# A lower bound from separate bonds, with squares for the couplings between them: two C–H σ bonds and one empty orbital of methylborane

Methylborane (CH₅B, SMILES CB). Bond lengths in Å: C–H3, C–H5 1.09. We keep 4 electrons in 5 atom-centred combinations of RHF/cc-pVDZ orbitals, and freeze the other 12. They are 1 = sp(C→H3), 2 = s(H3), 3 = sp(C→H5), 4 = s(H5), 5 = p(B). Only the Coulomb integrals (pp|qq) and the larger exchange integrals (pq|pq) are kept, and the mean field of the others is included in h.

H = Σ h_pq E_pq + ½ Σ (pq|rs) (E_pq E_rs − δ_qr E_ps), where E_pq = a†_p↑ a_q↑ + a†_p↓ a_q↓. It is defined by these rounded integrals, in units of 10 millihartree, with h_pq = h_qp and (pq|rs) = (qp|rs) = (rs|pq). Any others are zero.
h11 = −196, h22 = −149, h33 = −196, h44 = −149, h55 = −85, h12 = −40, h13 = −5, h14 = −4, h15 = −5, h23 = −4, h24 = −6, h34 = −40, h35 = −5
(11|11) = 79, (11|22) = 49, (11|33) = 65, (11|44) = 38, (11|55) = 28, (22|22) = 80, (22|33) = 38, (22|44) = 26, (22|55) = 21, (33|33) = 79, (33|44) = 49, (33|55) = 28, (44|44) = 80, (44|55) = 21, (55|55) = 49
(13|13) = 7

Proved bounds are rounded outwards, the gaps between them come from the printed numbers, and a number after “at most” is rounded up. Means, estimates and other approximate numbers below are rounded one at a time, so a list of them can miss its exact total in the last digit, and one that shows as zero may just be small. The bounds and gains that are used to compare choices come from unrounded coefficients, so a proof with rounded ones can differ from them. Choices that are combined are tuned again together, so their gains do not simply add.

The aim is to bound the lowest energy E of 4 electrons from below, while solving nothing larger than two orbitals. Write E12 for E_pq with p = 1 and q = 2, n1 = E11, T12 = E12 + E21, d1 = n1 (n1 − 1)/2 for double occupation, and |X|² = X†X.

An exchange integral K = (pq|pq) contributes −½ K n_p n_q − 2K S_p·S_q + K P_pq to H, where S_p is the spin in orbital p and P_pq = (E_pq² + E_qp²)/2 moves a pair. Between fragments, count its first term as part of the Coulomb repulsion.

## Choosing the fragments

Keep together pairs of orbitals that form bonds in the Hartree–Fock state, and give each fragment the number of electrons that it has there, rounded:
A: orbitals 1 and 2, joined by h12 = −40, with two electrons
B: orbitals 3 and 4, joined by h34 = −40, with two electrons
C: orbital 5, with no electrons
Solving each bond in the mean field of the rest gives occupations near m = (1.1, 0.9, 1.1, 0.9, 0). The potential that these put on each orbital from the other fragments is (101.85, 65.2, 101.85, 65.2, 99.4). Measure each fragment's excess of electrons Q, and each bond's dipole D, from them:
QA = n1 + n2 − 2, QB = n3 + n4 − 2, QC = n5
DA = (n1 − n2)/2 − 0.1, DB = (n3 − n4)/2 − 0.1

Then, with the mean field's double counting as the constant,
H = −170.715 + HA + HB + HC + W − 5 T13 − 4 T14 − 5 T15 − 4 T23 − 6 T24 − 5 T35 − 14 S1·S3 + 7 P13
HA = −94.15 n1 − 83.8 n2 + 79 d1 + 80 d2 + 49 n1 n2 − 40 T12
HB = −94.15 n3 − 83.8 n4 + 79 d3 + 80 d4 + 49 n3 n4 − 40 T34
HC = 14.4 n5 + 49 d5
W = 40.875 QA QB + 24.5 QA QC + 17.75 QA DB + 24.5 QB QC + 17.75 QB DA + 7 QC DA + 7 QC DB + 11.5 DA DB

## A trial state

Each bond's lowest singlet comes from a 3 × 3 matrix. With the electrons created in the order of their orbitals, up before down, the fragments' states are close to
φA = 46|20⟩ + 50|↑↓⟩ − 50|↓↑⟩ + 37|02⟩, with ⟨HA⟩ ≈ −195.63 and ⟨DA²⟩ ≈ 0.40
φB = 46|20⟩ + 50|↑↓⟩ − 50|↓↑⟩ + 37|02⟩, with ⟨HB⟩ ≈ −195.63 and ⟨DB²⟩ ≈ 0.40
φC = |0⟩, with ⟨HC⟩ ≈ 0.00
From the unrounded means, their product Φ has an energy of about −561.98. Mixing in a little of what the couplings do to it, in amounts that are tuned numerically with the whole of H, gives
ψ = (1 − 0.06 DA DB + 0.02 E23 + 0.02 E24 + 0.02 E41 + 0.02 E42 + 0.05 E51 + 0.02 E52 + 0.05 E53 + 0.02 E54) Φ
and summing exactly over its determinants shows that E ≤ −562.86.

## A first bound

Each T lies between −2 and 2, so the hops between fragments contribute at least −58. Each P_pq − 2 S_p·S_q is at least −1, as its two parts act on different occupations, so the exchange contributes at least −7. W has only cross terms, and since 2xy ≥ −x² − y², it becomes a sum of squares once enough of each Q² and D² is added. What is added is subtracted from that fragment's Hamiltonian. The amounts are tuned numerically. A Q² costs nothing so long as the fragment still prefers its own number of electrons, but a D² costs its mean value, so the tuning keeps those small.

Completing squares exactly, with the last Q eliminated, confirms that
W + 49.3 QA² + 49.3 QB² + 0.1 QC² + 8.5 DA² + 8.5 DB² ≥ 0.
Subtract from each fragment's Hamiltonian all the terms that were added for it to complete squares, and also μQ, with μ = 0, which changes nothing as the Q add up to zero. Its lowest levels with each number of electrons, rounded down, are then these.

| fragment | 0 | 1 | 2 | 3 | 4 |
| --- | --- | --- | --- | --- | --- |
| A | −197.29 | −180.72 | −199.19 | −181.23 | −198.19 |
| B | −197.29 | −180.72 | −199.19 | −181.23 | −198.19 |
| C | 0.00 | 14.30 | 77.40 | none | none |

Adding the lowest of each gives E ≥ −170.715 − 58 − 7 − 199.19 − 199.19 = −634.095.

The lower bound is at most 71.24 below the upper bound. Evaluating each nonnegative part in ψ shows where that slack lies.

| part | slack |
| --- | --- |
| the bound on the hops | 56.51 |
| the bound on the exchange | 7.01 |
| the quadratic form | 6.97 |
| fragment A, above its lowest level | 0.31 |
| fragment B, above its lowest level | 0.31 |
| fragment C, above its lowest level | 0.14 |
| rounding of the total and of the rows above | −0.01 |

## What to improve

The couplings lower the energy from Φ to ψ by only about 0.88, as they act at second order, while this bound pays for them at first order. The cure is to use squares whose large part gives zero on Φ.

For the hops, it may help to use each bond's bonding and antibonding orbitals, which are nearly full and nearly empty unless the bond is stretched. Name them after the bond, with a star for antibonding. Before normalizing, simple ones are
A = (1, 1) and A* = (1, −1) on orbitals 1 and 2, with ⟨nA*⟩ ≈ 0.02 in φA
B = (1, 1) and B* = (1, −1) on orbitals 3 and 4, with ⟨nB*⟩ ≈ 0.02 in φB
Between the normalized orbitals, the hops are
−9.5 T(A, B) + 0.5 T(A, B*) + 0.5 T(A*, B) − 1.5 T(A*, B*) − (5/√2) T(A, 5) − (5/√2) T(A*, 5) − (5/√2) T(B, 5) − (5/√2) T(B*, 5)

With the best coefficients, better squares would gain this much (computed, not proved).

| better squares for | gain |
| --- | --- |
| the hops as they stand | 34.00 |
| the hops in terms of bonding and antibonding orbitals | 53.33 |
| the exchange | 5.54 |
| the dipoles | 6.84 |

Combined with the exchange and the dipoles, the two ways of treating the hops would gain about 49.96 and 67.30 in all, when tuned together. Treat the hops in terms of bonding and antibonding orbitals, the exchange and the dipoles.

Besides rounding, two things can make a proof fall short: its tuning leaves safety margins, and it doesn't split a coupling between two fragments if either unrounded part would be under a fifth of it.

## Squares for the hops that Pauli's principle blocks

A hop τ T between two nearly full orbitals p and q can hardly act. Summing over spin, |α a_p† − τ a_q†|²/α = τ T_pq + α (2 − n_p) + (τ²/α)(2 − n_q), in which both new terms nearly vanish on Φ. Between two nearly empty orbitals, use |α a_p + τ a_q|²/α in the same way. With α tuned, and rounding up,
−9.5 T(A, B) + 9.54(2 − nA) + 9.47(2 − nB) ≥ 0
−1.5 T(A*, B*) + 1.5 nA* + 1.5 nB* ≥ 0
−(5/√2) T(A*, 5) + 3.23 nA* + 3.87 n5 ≥ 0
−(5/√2) T(B*, 5) + 3.17 nB* + 3.95 n5 ≥ 0

## Squares for the charge transfer

Let [Q > 0] and [Q < 0] project on too many and too few electrons in the fragment of orbital p. Removing an electron from p either starts from Q > 0 or ends at Q < 0, so, summing over spin,
|α a_p [Q > 0] + τ a_q|²/α + |α′ a_p† [Q < 0] − τ a_q†|²/α′ = τ T_pq + α n_p [Q > 0] + (τ²/α) n_q + α′ (2 − n_p) [Q < 0] + (τ²/α′)(2 − n_q).
The terms with α and α′ act only on ionized fragments, whose levels have room to come down. A hop's coefficient can be split into a part τ for each of its ends, to use the room in both fragments. With tuned values, and rounding up,
0.5 T(A, B*) + 6.6 nB* [QB > 0] + 0.04 nA + 0.63(2 − nB*) [QB < 0] + 0.4(2 − nA) ≥ 0
0.5 T(A*, B) + 7.4 nA* [QA > 0] + 0.04 nB + 0.63(2 − nA*) [QA < 0] + 0.4(2 − nB) ≥ 0
−(5/√2) T(A, 5) + 6.37 nA [QA > 0] + 1.97 n5 + 23(2 − nA) [QA < 0] + 0.55(2 − n5) ≥ 0
−(5/√2) T(B, 5) + 5.72 nB [QB > 0] + 2.19 n5 + 23(2 − nB) [QB < 0] + 0.55(2 − n5) ≥ 0

## Squares for the exchange

The spin S_p of one orbital in a bond turns the bond's singlet into its triplet. So does the anti-Hermitian spin current S_pq − S_qp, where S_pq = ½ a_p† σ a_q with σ the Pauli matrices. A combination Y of the two annihilates the singlet if, apart from its sign, the current's coefficient is the covalent amplitude divided by the sum of the ionic ones. Rounding that gives
Y1 = S1 − 0.6(S12 − S21)
Y3 = S3 − 0.6(S34 − S43)

For a spin S_r in another fragment, summing over components, |α Y_p + ½ τ S_r|²/α = τ S_p·S_r + α |Y_p|² + (τ²/4α) S_r², and α can grow until an excited level of p's fragment comes down to its ground state. With tuned values, and rounding up,
−7 S1·S3 + 13|Y1|² + 0.95 S3² ≥ 0
−7 S1·S3 + 13|Y3|² + 0.95 S1² ≥ 0

Removing a pair from orbital p, with b_p = a_p↓ a_p↑, either starts from Q > 0 in its fragment or ends at Q < −1. With brackets for the projectors on these, and e_p = 1 − n_p + d_p for an empty orbital, the squares |α b_p [Q > 0] + τ b_q|²/α + |α′ b_p† [Q < −1] + τ b_q†|²/α′ give, after rounding up,
3 P13 + 19 d1 [QA > 0] + 0.48 d3 + 28 e1 [QA < −1] + 0.33 e3 ≥ 0
4 P13 + 22 d3 [QB > 0] + 0.73 d1 + 28 e3 [QB < −1] + 0.58 e1 ≥ 0

## Squares for the dispersion

Give half of each product of two dipoles to each of its bonds. The terms of W with a dipole are then Σ D V, where the fields are
VA = 17.75 QB + 7 QC + 5.75 DB
VB = 17.75 QA + 7 QC + 5.75 DA
D doesn't vanish on a bond's state φ, but the anti-Hermitian current E_pq − E_qp excites φ in nearly the same way. So R = D + y (E_pq − E_qp) nearly annihilates it, when y minimizes the length of Rφ:
RA = DA − 0.41(E12 − E21), with ⟨|RA|²⟩ ≈ 0.000 in φA
RB = DB − 0.41(E34 − E43), with ⟨|RB|²⟩ ≈ 0.000 in φB
The current drops out of the cross term of the square w |R + V/2w|² = w |R|² + D V + V²/4w, because it commutes with V. That replaces D V by −V²/4w, a polarization energy, and subtracts w |R|² from the bond's Hamiltonian. So w can grow until that brings one of the bond's other levels down to φ. Tuning all the coefficients together gives w = 32.2 for A and w = 32.2 for B. What is left of W is its terms with two Q, which we call W′.

## The improved bound

Completing squares exactly, with the last Q eliminated, confirms that
W′ − VA²/128.8 − VB²/128.8 + 25.5 QA² + 25.4 QB² + 1.7 QC² + 0.6 DA² + 0.6 DB² ≥ 0.
Subtract from each fragment's Hamiltonian all the terms that were added for it to complete squares, and also μQ, with μ = 1, which changes nothing as the Q add up to zero. Its lowest levels with each number of electrons, rounded down, are then these.

| fragment | 0 | 1 | 2 | 3 | 4 |
| --- | --- | --- | --- | --- | --- |
| A | −196.05 | −196.45 | −197.09 | −196.14 | −162.04 |
| B | −195.26 | −196.23 | −196.99 | −195.93 | −161.37 |
| C | −2.20 | −1.38 | 45.04 | none | none |

Adding the lowest of each gives E ≥ −170.715 − 197.09 − 196.99 − 2.2 = −566.995.

The lower bound is at most 4.14 below the upper bound. Evaluating each nonnegative part in ψ shows where that slack lies.

| part | slack |
| --- | --- |
| the squares for T(A, B) | 0.54 |
| the squares for T(A, B*) | 0.06 |
| the squares for T(A*, B) | 0.06 |
| the squares for T(A*, B*) | 0.08 |
| the squares for T(A, 5) | 0.56 |
| the squares for T(A*, 5) | 0.09 |
| the squares for T(B, 5) | 0.56 |
| the squares for T(B*, 5) | 0.09 |
| the squares for S1·S3 | 0.88 |
| the squares for P13 | 0.47 |
| the square with RA | 0.05 |
| the square with RB | 0.05 |
| the quadratic form | 0.30 |
| fragment A, above its lowest level | 0.15 |
| fragment B, above its lowest level | 0.16 |
| fragment C, above its lowest level | 0.01 |
| rounding of the total and of the rows above | 0.03 |

## Result

So, rounding outwards, −567.00 ≤ E ≤ −562.86 is proved for this Hamiltonian. The window is 4.14 wide (about 41 millihartree). Diagonalizing in floating point gives E ≈ −563.07, which isn't part of the proof.

# The same method for two C–H σ bonds and one empty orbital of methylborane with its C–H5 bond stretched to 1.50 Å

Methylborane (CH₅B, SMILES CB), with its C–H5 bond stretched from 1.09 to 1.50 Å. Bond lengths in Å: C–H3 1.09. We keep 4 electrons in 5 atom-centred combinations of RHF/cc-pVDZ orbitals, and freeze the other 12. They are 1 = sp(C→H3), 2 = s(H3), 3 = sp(C→H5), 4 = s(H5), 5 = p(B). Only the Coulomb integrals (pp|qq) and the larger exchange integrals (pq|pq) are kept, and the mean field of the others is included in h.

H = Σ h_pq E_pq + ½ Σ (pq|rs) (E_pq E_rs − δ_qr E_ps), where E_pq = a†_p↑ a_q↑ + a†_p↓ a_q↓. It is defined by these rounded integrals, in units of 10 millihartree, with h_pq = h_qp and (pq|rs) = (qp|rs) = (rs|pq). Any others are zero.
h11 = −187, h22 = −145, h33 = −179, h44 = −138, h55 = −82, h12 = −40, h13 = −5, h14 = −3, h15 = −6, h23 = −2, h24 = −4, h34 = −21, h35 = −5
(11|11) = 80, (11|22) = 50, (11|33) = 62, (11|44) = 31, (11|55) = 28, (22|22) = 80, (22|33) = 37, (22|44) = 23, (22|55) = 21, (33|33) = 70, (33|44) = 39, (33|55) = 28, (44|44) = 71, (44|55) = 19, (55|55) = 49
(13|13) = 6

The aim is to bound the lowest energy E of 4 electrons from below, while solving nothing larger than two orbitals.

## Choosing the fragments

Keep together pairs of orbitals that form bonds in the Hartree–Fock state, and give each fragment the number of electrons that it has there, rounded:
A: orbitals 1 and 2, joined by h12 = −40, with two electrons
B: orbitals 3 and 4, joined by h34 = −21, with two electrons
C: orbital 5, with no electrons
Solving each bond in the mean field of the rest gives occupations near m = (1.1, 0.9, 1, 1, 0). The potential that these put on each orbital from the other fragments is (90, 60, 98.2, 54.8, 96.7). Measure each fragment's excess of electrons Q, and each bond's dipole D, from them:
QA = n1 + n2 − 2, QB = n3 + n4 − 2, QC = n5
DA = (n1 − n2)/2 − 0.1, DB = (n3 − n4)/2

Then, with the mean field's double counting as the constant,
H = −153 + HA + HB + HC + W − 5 T13 − 3 T14 − 6 T15 − 2 T23 − 4 T24 − 5 T35 − 12 S1·S3 + 6 P13
HA = −97 n1 − 85 n2 + 80 d1 + 80 d2 + 50 n1 n2 − 40 T12
HB = −80.8 n3 − 83.2 n4 + 70 d3 + 71 d4 + 39 n3 n4 − 21 T34
HC = 14.7 n5 + 49 d5
W = 37.5 QA QB + 24.5 QA QC + 21 QA DB + 23.5 QB QC + 15 QB DA + 7 QC DA + 9 QC DB + 14 DA DB

## A trial state

Each bond's lowest singlet comes from a 3 × 3 matrix. With the electrons created in the order of their orbitals, up before down, the fragments' states are close to
φA = 47|20⟩ + 50|↑↓⟩ − 50|↓↑⟩ + 37|02⟩, with ⟨HA⟩ ≈ −199.00 and ⟨DA²⟩ ≈ 0.41
φB = 34|20⟩ + 50|↑↓⟩ − 50|↓↑⟩ + 36|02⟩, with ⟨HB⟩ ≈ −154.12 and ⟨DB²⟩ ≈ 0.33
φC = |0⟩, with ⟨HC⟩ ≈ 0.00
From the unrounded means, their product Φ has an energy of about −506.12. Mixing in a little of what the couplings do to it, in amounts that are tuned numerically with the whole of H, gives
ψ = (1 − 0.08 DA DB + 0.03 E13 + 0.01 E24 + 0.03 E31 + 0.02 E32 + 0.02 E41 + 0.02 E42 + 0.06 E51 + 0.03 E52 + 0.08 E53 + 0.02 E54) Φ
and summing exactly over its determinants shows that E ≤ −507.43.

## A first bound

Each T lies between −2 and 2, so the hops between fragments contribute at least −50. Each P_pq − 2 S_p·S_q is at least −1, as its two parts act on different occupations, so the exchange contributes at least −6.

Completing squares exactly, with the last Q eliminated, confirms that
W + 46.5 QA² + 35.4 QB² + 22.1 QC² + 9.7 DA² + 11.9 DB² ≥ 0.
Subtract from each fragment's Hamiltonian all the terms that were added for it to complete squares, and also μQ, with μ = −8, which changes nothing as the Q add up to zero. Its lowest levels with each number of electrons, rounded down, are then these.

| fragment | 0 | 1 | 2 | 3 | 4 |
| --- | --- | --- | --- | --- | --- |
| A | −202.10 | −188.34 | −203.08 | −174.34 | −174.10 |
| B | −157.60 | −149.41 | −158.36 | −148.89 | −156.60 |
| C | 0.00 | 0.60 | 6.00 | none | none |

Adding the lowest of each gives E ≥ −153 − 50 − 6 − 203.08 − 158.36 = −570.44.

The lower bound is at most 63.01 below the upper bound.

| part | slack |
| --- | --- |
| the bound on the hops | 47.96 |
| the bound on the exchange | 6.00 |
| the quadratic form | 8.25 |
| fragment A, above its lowest level | 0.33 |
| fragment B, above its lowest level | 0.46 |
| fragment C, above its lowest level | 0.01 |

## What to improve

The couplings lower the energy from Φ to ψ by only about 1.31, as they act at second order, while this bound pays for them at first order.

For the hops, it may help to use each bond's bonding and antibonding orbitals, which are nearly full and nearly empty unless the bond is stretched. Before normalizing, simple ones are
A = (1, 1) and A* = (1, −1) on orbitals 1 and 2, with ⟨nA*⟩ ≈ 0.02 in φA
B = (1, 1) and B* = (1, −1) on orbitals 3 and 4, with ⟨nB*⟩ ≈ 0.06 in φB
Between the normalized orbitals, the hops are
−7 T(A, B) − T(A*, B) − 2 T(A*, B*) − (6/√2) T(A, 5) − (6/√2) T(A*, 5) − (5/√2) T(B, 5) − (5/√2) T(B*, 5)

With the best coefficients, better squares would gain this much (computed, not proved).

| better squares for | gain |
| --- | --- |
| the hops as they stand | 30.69 |
| the hops in terms of bonding and antibonding orbitals | 44.28 |
| the exchange | 4.62 |
| the dipoles | 7.81 |

Combined with the exchange and the dipoles, the two ways of treating the hops would gain about 45.77 and 57.23 in all, when tuned together. Treat the hops in terms of bonding and antibonding orbitals, the exchange and the dipoles.

## Squares for the hops that Pauli's principle blocks

With α tuned, and rounding up,
−7 T(A, B) + 8.96(2 − nA) + 5.47(2 − nB) ≥ 0
−2 T(A*, B*) + 2.9 nA* + 1.38 nB* ≥ 0
−(6/√2) T(A*, 5) + 4.94 nA* + 3.65 n5 ≥ 0
−(5/√2) T(B*, 5) + 2.76 nB* + 4.53 n5 ≥ 0

## Squares for the charge transfer

With tuned values, and rounding up,
−T(A*, B) + 11 nA* [QA > 0] + 0.1 nB + 1.4(2 − nA*) [QA < 0] + 0.72(2 − nB) ≥ 0
−(4/√2) T(A, 5) + 5.8 nA [QA > 0] + 1.38 n5 + 13(2 − nA) [QA < 0] + 0.62(2 − n5) ≥ 0
−(2/√2) T(A, 5) + 6 n5 [QC > 0] + 0.34 nA ≥ 0
−(4/√2) T(B, 5) + 6.8 nB [QB > 0] + 1.18 n5 + 14(2 − nB) [QB < 0] + 0.58(2 − n5) ≥ 0
−(1/√2) T(B, 5) + 2.9 n5 [QC > 0] + 0.18 nB ≥ 0

## Squares for the exchange

The spin S_p of one orbital in a bond turns the bond's singlet into its triplet. So does the anti-Hermitian spin current S_pq − S_qp, where S_pq = ½ a_p† σ a_q with σ the Pauli matrices. A combination Y of the two annihilates the singlet if, apart from its sign, the current's coefficient is the covalent amplitude divided by the sum of the ionic ones. Rounding that gives
Y1 = S1 − 0.6(S12 − S21)

With tuned values, and rounding up,
−12 S1·S3 + 20|Y1|² + 1.8 S3² ≥ 0

Removing a pair from orbital p, with b_p = a_p↓ a_p↑, either starts from Q > 0 in its fragment or ends at Q < −1. With brackets for the projectors on these, and e_p = 1 − n_p + d_p for an empty orbital, the squares |α b_p [Q > 0] + τ b_q|²/α + |α′ b_p† [Q < −1] + τ b_q†|²/α′ give
6 P13 + 19 d1 [QA > 0] + 1.9 d3 + 34 e1 [QA < −1] + 1.06 e3 ≥ 0

## Squares for the dispersion

The terms of W with a dipole are then Σ D V, where the fields are
VA = 15 QB + 7 QC + 7 DB
VB = 21 QA + 9 QC + 7 DA
D doesn't vanish on a bond's state φ, but the anti-Hermitian current E_pq − E_qp excites φ in nearly the same way. So R = D + y (E_pq − E_qp) nearly annihilates it, when y minimizes the length of Rφ:
RA = DA − 0.42(E12 − E21), with ⟨|RA|²⟩ ≈ 0.000 in φA
RB = DB − 0.35(E34 − E43), with ⟨|RB|²⟩ ≈ 0.000 in φB
Tuning all the coefficients together gives w = 25.8 for A and w = 24.4 for B.

## The improved bound

Completing squares exactly, with the last Q eliminated, confirms that
W′ − VA²/103.2 − VB²/97.6 + 26.1 QA² + 24.2 QB² + 2.2 QC² + 1.2 DA² + DB² ≥ 0.
Subtract from each fragment's Hamiltonian all the terms that were added for it to complete squares, and also μQ, with μ = −6.5, which changes nothing as the Q add up to zero. Its lowest levels with each number of electrons, rounded down, are then these.

| fragment | 0 | 1 | 2 | 3 | 4 |
| --- | --- | --- | --- | --- | --- |
| A | −198.39 | −199.63 | −200.71 | −199.26 | −164.63 |
| B | −151.24 | −156.89 | −157.36 | −156.94 | −139.14 |
| C | −2.40 | −1.84 | 43.32 | none | none |

Adding the lowest of each gives E ≥ −153 − 200.71 − 157.36 − 2.4 = −513.47.

The lower bound is at most 6.04 below the upper bound.

| part | slack |
| --- | --- |
| the squares for T(A, B) | 0.75 |
| the squares for T(A*, B) | 0.24 |
| the squares for T(A*, B*) | 0.14 |
| the squares for T(A, 5) | 1.07 |
| the squares for T(A*, 5) | 0.11 |
| the squares for T(B, 5) | 0.76 |
| the squares for T(B*, 5) | 0.24 |
| the squares for S1·S3 | 0.94 |
| the squares for P13 | 0.49 |
| the square with RA | 0.07 |
| the square with RB | 0.12 |
| the quadratic form | 0.49 |
| fragment A, above its lowest level | 0.27 |
| fragment B, above its lowest level | 0.36 |
| fragment C, above its lowest level | 0.01 |
| rounding of the total and of the rows above | −0.02 |

## Result

So −513.47 ≤ E ≤ −507.43 is proved for this Hamiltonian. The window is 6.04 wide (about 60 millihartree). Diagonalizing in floating point gives E ≈ −507.59, which isn't part of the proof.

# The same method for two C–H σ bonds and one empty orbital of methylborane with its C–H5 bond stretched to 2.55 Å

Methylborane (CH₅B, SMILES CB), with its C–H5 bond stretched from 1.09 to 2.55 Å. Bond lengths in Å: C–H3 1.09. We keep 4 electrons in 5 atom-centred combinations of RHF/cc-pVDZ orbitals, and freeze the other 12. They are 1 = sp(C→H3), 2 = s(H3), 3 = p(C→H5), 4 = s(H5), 5 = p(B). Only the Coulomb integrals (pp|qq) and the larger exchange integrals (pq|pq) are kept, and the mean field of the others is included in h. Off-diagonal elements of h that are smaller than 20 millihartree are dropped.

H = Σ h_pq E_pq + ½ Σ (pq|rs) (E_pq E_rs − δ_qr E_ps), where E_pq = a†_p↑ a_q↑ + a†_p↓ a_q↓. It is defined by these rounded integrals, in units of 10 millihartree, with h_pq = h_qp and (pq|rs) = (qp|rs) = (rs|pq). Any others are zero.
h11 = −173, h22 = −137, h33 = −154, h44 = −110, h55 = −78, h12 = −40, h13 = −4, h15 = −6, h23 = 3, h34 = −7, h35 = −5
(11|11) = 81, (11|22) = 50, (11|33) = 58, (11|44) = 21, (11|55) = 28, (22|22) = 81, (22|33) = 36, (22|44) = 17, (22|55) = 21, (33|33) = 60, (33|44) = 25, (33|55) = 27, (44|44) = 58, (44|55) = 15, (55|55) = 49
(13|13) = 6

The aim is to bound the lowest energy E of 4 electrons from below, while solving nothing larger than two orbitals.

## Choosing the fragments

Keep together pairs of orbitals that form bonds in the Hartree–Fock state, and give each fragment the number of electrons that it has there, rounded:
A: orbitals 1 and 2, joined by h12 = −40, with two electrons
B: orbitals 3 and 4, joined by h34 = −7, with two electrons
C: orbital 5, with no electrons
Solving each bond in the mean field of the rest gives occupations near m = (1.1, 0.9, 0.9, 1.1, 0). The potential that these put on each orbital from the other fragments is (72.6, 51.1, 92.9, 38.4, 90.5). Measure each fragment's excess of electrons Q, and each bond's dipole D, from them:
QA = n1 + n2 − 2, QB = n3 + n4 − 2, QC = n5
DA = (n1 − n2)/2 − 0.1, DB = (n3 − n4)/2 + 0.1

Then, with the mean field's double counting as the constant,
H = −125.85 + HA + HB + HC + W − 4 T13 − 6 T15 + 3 T23 − 5 T35 − 12 S1·S3 + 6 P13
HA = −100.4 n1 − 85.9 n2 + 81 d1 + 81 d2 + 50 n1 n2 − 40 T12
HB = −61.1 n3 − 71.6 n4 + 60 d3 + 58 d4 + 25 n3 n4 − 7 T34
HC = 12.5 n5 + 49 d5
W = 32.25 QA QB + 24.5 QA QC + 26.5 QA DB + 21 QB QC + 11.5 QB DA + 7 QC DA + 12 QC DB + 15 DA DB

## A trial state

Each bond's lowest singlet comes from a 3 × 3 matrix. With the electrons created in the order of their orbitals, up before down, the fragments' states are close to
φA = 48|20⟩ + 50|↑↓⟩ − 50|↓↑⟩ + 36|02⟩, with ⟨HA⟩ ≈ −203.16 and ⟨DA²⟩ ≈ 0.41
φB = 14|20⟩ + 50|↑↓⟩ − 50|↓↑⟩ + 25|02⟩, with ⟨HB⟩ ≈ −113.13 and ⟨DB²⟩ ≈ 0.14
φC = |0⟩, with ⟨HC⟩ ≈ 0.00
From the unrounded means, their product Φ has an energy of about −442.14. Mixing in a little of what the couplings do to it, in amounts that are tuned numerically with the whole of H, gives
ψ = (1 − 0.09 DA DB + 0.07 E13 − 0.05 E23 + 0.02 E31 + 0.07 E51 + 0.04 E52 + 0.17 E53) Φ
and summing exactly over its determinants shows that E ≤ −444.17.

## A first bound

Each T lies between −2 and 2, so the hops between fragments contribute at least −36. Each P_pq − 2 S_p·S_q is at least −1, as its two parts act on different occupations, so the exchange contributes at least −6.

Completing squares exactly, with the last Q eliminated, confirms that
W + 45.4 QA² + 22.8 QB² + 24 QC² + 8.7 DA² + 17.6 DB² ≥ 0.
Subtract from each fragment's Hamiltonian all the terms that were added for it to complete squares, and also μQ, with μ = −12, which changes nothing as the Q add up to zero. Its lowest levels with each number of electrons, rounded down, are then these.

| fragment | 0 | 1 | 2 | 3 | 4 |
| --- | --- | --- | --- | --- | --- |
| A | −205.69 | −193.32 | −206.78 | −174.62 | −168.29 |
| B | −115.38 | −113.55 | −116.57 | −113.75 | −114.78 |
| C | 0.00 | 0.50 | 2.00 | none | none |

Adding the lowest of each gives E ≥ −125.85 − 36 − 6 − 206.78 − 116.57 = −491.2.

The lower bound is at most 47.03 below the upper bound.

| part | slack |
| --- | --- |
| the bound on the hops | 32.31 |
| the bound on the exchange | 6.01 |
| the quadratic form | 7.05 |
| fragment A, above its lowest level | 0.49 |
| fragment B, above its lowest level | 1.15 |
| fragment C, above its lowest level | 0.02 |

## What to improve

The couplings lower the energy from Φ to ψ by only about 2.03, as they act at second order, while this bound pays for them at first order.

For the hops, it may help to use each bond's bonding and antibonding orbitals, which are nearly full and nearly empty unless the bond is stretched. Before normalizing, simple ones are
A = (1, 1) and A* = (1, −1) on orbitals 1 and 2, with ⟨nA*⟩ ≈ 0.02 in φA
B = (1, 1) and B* = (1, −1) on orbitals 3 and 4, with ⟨nB*⟩ ≈ 0.33 in φB
Between the normalized orbitals, the hops are
−0.5 T(A, B) − 0.5 T(A, B*) − 3.5 T(A*, B) − 3.5 T(A*, B*) − (6/√2) T(A, 5) − (6/√2) T(A*, 5) − (5/√2) T(B, 5) − (5/√2) T(B*, 5)

With the best coefficients, better squares would gain this much (computed, not proved).

| better squares for | gain |
| --- | --- |
| the hops as they stand | 24.58 |
| the hops in terms of bonding and antibonding orbitals | 26.96 |
| the exchange | 4.54 |
| the dipoles | 6.18 |

Combined with the exchange and the dipoles, the two ways of treating the hops would gain about 36.97 and 37.63 in all, when tuned together. Treat the hops in terms of bonding and antibonding orbitals, the exchange and the dipoles.

## Squares for the hops that Pauli's principle blocks

With α tuned, and rounding up,
−0.5 T(A, B) + (2 − nA) + 0.25(2 − nB) ≥ 0
−3.5 T(A*, B*) + 9.9 nA* + 1.24 nB* ≥ 0
−(6/√2) T(A*, 5) + 6.7 nA* + 2.69 n5 ≥ 0
−(5/√2) T(B*, 5) + 1.98 nB* + 6.34 n5 ≥ 0

Bond B doesn't fit that premise well: 2 − nB and nB* both have a mean of about 0.33 in Φ, so its terms don't nearly vanish, and its squares, though still valid, can leave more slack.

## Squares for the charge transfer

With tuned values, and rounding up,
−0.5 T(A, B*) + 2.6 nB* [QB > 0] + 0.1 nA + 0.44(2 − nB*) [QB < 0] + 0.57(2 − nA) ≥ 0
−3.5 T(A*, B) + 24 nA* [QA > 0] + 0.52 nB + 6.45(2 − nA*) [QA < 0] + 1.9(2 − nB) ≥ 0
−(3/√2) T(A, 5) + 4.2 nA [QA > 0] + 1.08 n5 + 7.6(2 − nA) [QA < 0] + 0.6(2 − n5) ≥ 0
−(3/√2) T(A, 5) + 6.3 n5 [QC > 0] + 0.72 nA ≥ 0
−(5/√2) T(B, 5) + 8.6 n5 [QC > 0] + 1.46 nB ≥ 0

## Squares for the exchange

The spin S_p of one orbital in a bond turns the bond's singlet into its triplet. So does the anti-Hermitian spin current S_pq − S_qp, where S_pq = ½ a_p† σ a_q with σ the Pauli matrices. A combination Y of the two annihilates the singlet if, apart from its sign, the current's coefficient is the covalent amplitude divided by the sum of the ionic ones. Rounding that gives
Y1 = S1 − 0.6(S12 − S21)

With tuned values, and rounding up,
−12 S1·S3 + 17.8|Y1|² + 2.03 S3² ≥ 0

Removing a pair from orbital p, with b_p = a_p↓ a_p↑, either starts from Q > 0 in its fragment or ends at Q < −1. With brackets for the projectors on these, and e_p = 1 − n_p + d_p for an empty orbital, the squares |α b_p [Q > 0] + τ b_q|²/α + |α′ b_p† [Q < −1] + τ b_q†|²/α′ give
6 P13 + 4.94 d1 [QA > 0] + 7.3 d3 + 40 e1 [QA < −1] + 0.9 e3 ≥ 0

## Squares for the dispersion

The terms of W with a dipole are then Σ D V, where the fields are
VA = 11.5 QB + 7 QC + 7.5 DB
VB = 26.5 QA + 12 QC + 7.5 DA
D doesn't vanish on a bond's state φ, but the anti-Hermitian current E_pq − E_qp excites φ in nearly the same way. So R = D + y (E_pq − E_qp) nearly annihilates it, when y minimizes the length of Rφ:
RA = DA − 0.41(E12 − E21), with ⟨|RA|²⟩ ≈ 0.001 in φA
RB = DB − 0.19(E34 − E43), with ⟨|RB|²⟩ ≈ 0.007 in φB
Tuning all the coefficients together gives w = 23.5 for A and w = 24.3 for B.

## The improved bound

Completing squares exactly, with the last Q eliminated, confirms that
W′ − VA²/94 − VB²/97.2 + 25.1 QA² + 20.1 QB² + 3.5 QC² + 1.8 DA² + 1.9 DB² ≥ 0.
Subtract from each fragment's Hamiltonian all the terms that were added for it to complete squares, and also μQ, with μ = −16, which changes nothing as the Q add up to zero. Its lowest levels with each number of electrons, rounded down, are then these.

| fragment | 0 | 1 | 2 | 3 | 4 |
| --- | --- | --- | --- | --- | --- |
| A | −203.90 | −205.77 | −206.16 | −205.06 | −175.44 |
| B | −118.75 | −120.33 | −120.61 | −119.99 | −118.97 |
| C | −1.20 | −0.61 | 41.98 | none | none |

Adding the lowest of each gives E ≥ −125.85 − 206.16 − 120.61 − 1.2 = −453.82.

The lower bound is at most 9.65 below the upper bound.

| part | slack |
| --- | --- |
| the squares for T(A, B) | 0.14 |
| the squares for T(A, B*) | 0.23 |
| the squares for T(A*, B) | 1.22 |
| the squares for T(A*, B*) | 0.59 |
| the squares for T(A, 5) | 1.75 |
| the squares for T(A*, 5) | 0.11 |
| the squares for T(B, 5) | 1.42 |
| the squares for T(B*, 5) | 0.67 |
| the squares for S1·S3 | 1.34 |
| the squares for P13 | 0.38 |
| the square with RA | 0.08 |
| the square with RB | 0.38 |
| the quadratic form | 0.73 |
| fragment A, above its lowest level | 0.28 |
| fragment B, above its lowest level | 0.32 |
| fragment C, above its lowest level | 0.02 |
| rounding of the total and of the rows above | −0.01 |

## Result

So −453.82 ≤ E ≤ −444.17 is proved for this Hamiltonian. The window is 9.65 wide (about 97 millihartree). Diagonalizing in floating point gives E ≈ −444.39, which isn't part of the proof.